A one-dimensional cluster A₃B with contact forces

The real line holds three bosons A of mass 1 and one particle B of mass 2. H = Σpᵢ²/2mᵢ + Σgᵢⱼδ(xᵢ − xⱼ) over six pairs (ħ = 1), where g(AA) = −4 and g(AB) = −1. Is A₃B stable, and where is the bottom E of its spectrum?

Decimal bounds, including those on the margin of stability, are rounded outwards (lower ones down, upper ones up). Percentages come from the printed bounds.

A pair of reduced mass μ has the cusp exp(−κ|x|), with κ = −μg: κ(AA) = 4 × 1/2 = 2 and κ(AB) = 1 × 2/3 = 2/3. So A₂ is bound at −½ × 2 × 4 = −4 and AB is bound at −½ × 2/3 × 1 = −1/3.

Hall–Post: the internal kinetic energy is the sum of the pairs' relative ones with weights (mᵢ + mⱼ)/5, and each weight divides that pair's energy. That gives E ≥ −3 × 4/(2/5) − 3 × (1/3)/(3/5) = −95/3 ≥ −31.6667.

Barta: E is at least the least Hψ/ψ of any positive ψ. The product ψ of the six cusps cancels every δ, and decays in each gap at the rate a = Σκ of the pairs spanning it. With vᵢ = −∂ᵢ ln ψ/mᵢ, the two orderings up to reflection have
ordering | a | v | Hψ/ψ = −Σ½mv² | probability
AAAB | 14/3, 16/3, 2 | −14/3, −2/3, 10/3, 1 | −98/9 − 2/9 − 50/9 − 1 = −53/3 | 7/10
AABA | 14/3, 16/3, 14/3 | −14/3, −2/3, 1/3, 14/3 | −98/9 − 2/9 − 1/9 − 98/9 = −199/9 | 3/10
The least value, in AABA, proves E ≥ −199/9 ≥ −22.1112. The probabilities go as 1/Πa, and averaging gives E ≤ −19.

The v need not be a gradient. Squaring ∂ᵢ + mᵢvᵢ proves E ≥ −max Σ½mv² whenever the separation speeds of two neighbours, before and after their exchange, add up to at least −2g: 8 for AA and 2 for AB. The optimum rounds to this, with v reversed and negated in mirror images.
ordering | v | Σ½mv²
AAAB | −4.93, −0.93, 3.07, 1.39 | 19.22945
AABA | −4.54, −0.54, 0.46, 4.14 | 19.233
In AAAB, for instance, AA has 2 × 4 = 8 and AB has −1.68 + 3.68 = 2 with AABA. Hence E ≥ −19.233.

For an upper bound, let the rate in a gap depend freely on the two groups that it separates: a = 4.7 for A–A₂B, 2.6 for B–A₃ and 5.5 for A₂–AB.
ordering | probability | v | Σ½mv² | contacts Σga
AAAB | 0.6438 | −4.7, −0.8, 2.9, 1.3 | 17.26 | −18.8 − 22 − 2.6 = −43.4
AABA | 0.3562 | −4.7, −0.8, 0.4, 4.7 | 22.57 | −18.8 − 5.5 − 4.7 = −29
The unrounded entries give E ≤ −19.1200, and sums of 3, 8 and 24 such functions, with identical particles told apart and then symmetrized, give −19.1515, −19.1728 and −19.1788 (1.3 s).

Against E ≤ −19.1788, relative gaps are 65% for Hall–Post, 15% for Barta and 0.27% for the unrounded v, whose bound is −19.2309 (8 ms). Uncertified, the optimum's multipliers (and the trial state) give probability 0.598 (0.623) to AAAB and 0.402 (0.377) to AABA, while ⟨δ⟩ is 2.76 (2.75) for AA and 1.79 (1.77) for AB.

The same bound on the fragments gives thresholds of −16 for B + A₃, at least −5.4036 for A + A₂B and −13/3 for A₂ + AB. So A₃B is stable, by at least 3.1788 and at most 3.2309, against B + A₃.